The saturation field of a spin-½ Heisenberg strip with four sites per cell

Each cell n ∈ ℤ has spins aₙ, bₙ, cₙ and dₙ of length ½ (ħ = 1), and

H = H₀ − h Sᶻ_total, with H₀ = Σₙ [aₙ·cₙ + aₙ·dₙ + dₙ·cₙ₊₁ + bₙ·aₙ₊₁ + cₙ·bₙ₊₁].

Bracket h_sat, the least h at which the polarized state is a ground state.

Upper bounds are rounded up.

The polarized state has ⟨H₀⟩ = 1.25 per cell. A magnon (one spin lowered by a step) of momentum k costs an eigenvalue of h + T, where the Hermitian matrix T has

T_aa = −1.5, T_bb = −1, T_cc = −1.5, T_dd = −1, T_ab = 0.5 e^(−ik), T_ac = 0.5, T_ad = 0.5, T_bc = 0.5 e^(−ik), T_bd = 0, T_cd = 0.5 e^(−ik).

With u = cos k, det(h + T) = h⁴ − 5h³ + 8h² + 0.5u²h + 0.25uh − 4.75h − 0.5u³ − 0.5u² + 0.125u + 0.875. This is h(h − 1)(h − 2)² at k = 0 and (h² − 3h + 1.5)(h² − 2h + 0.5) at k = π. Over all k, the largest root in h occurs at k ≈ 0.619π. Below it a magnon lowers the energy, so h_sat ≥ h₁ ≈ 2.54846.

For each spin let ν = ½ − Sᶻ and β = S⁺. Then, summing the quadratic form over sites, H = const + β†(h + T)β + V, with

V = Σₙ [ν(aₙ)ν(cₙ) + ν(aₙ)ν(dₙ) + ν(dₙ)ν(cₙ₊₁) + ν(bₙ)ν(aₙ₊₁) + ν(cₙ)ν(bₙ₊₁)].

Every part is nonnegative at h₁, so h_sat = h₁ exactly.

For comparison, H is the sum of the translates of

K = (1/2) (a₁·c₁ + a₂·c₂) + a₁·d₁ + d₁·c₂ + b₁·a₂ + c₁·b₂ − h[(1/2) (aᶻ₁ + aᶻ₂ + bᶻ₁ + bᶻ₂ + cᶻ₁ + cᶻ₂) + dᶻ₁],

whose polarized state lies below all its states with 1, 2, 3 and 4 magnons beyond h ≈ 2.61803, 2.523, 2.208 and 1.811 respectively (no larger number needs more than the highest of these), so h_sat ≤ 2.619. Adding to K the best terms that cancel between translates gives 2.54847.

With coupling g on cₙ·bₙ₊₁, the cluster d₁…d₃ confirms each h₁ as h_sat to 0.00001:

g | h₁ | reached at
−1 | 2.2601 | k = π
0.25 | 2.2951 | k ≈ 0.802π
0.5 | 2.3533 | k ≈ 0.683π
1.5 | 2.8318 | k ≈ 0.591π
2 | 3.1877 | k ≈ 0.574π
3 | 4.0293 | k ≈ 0.553π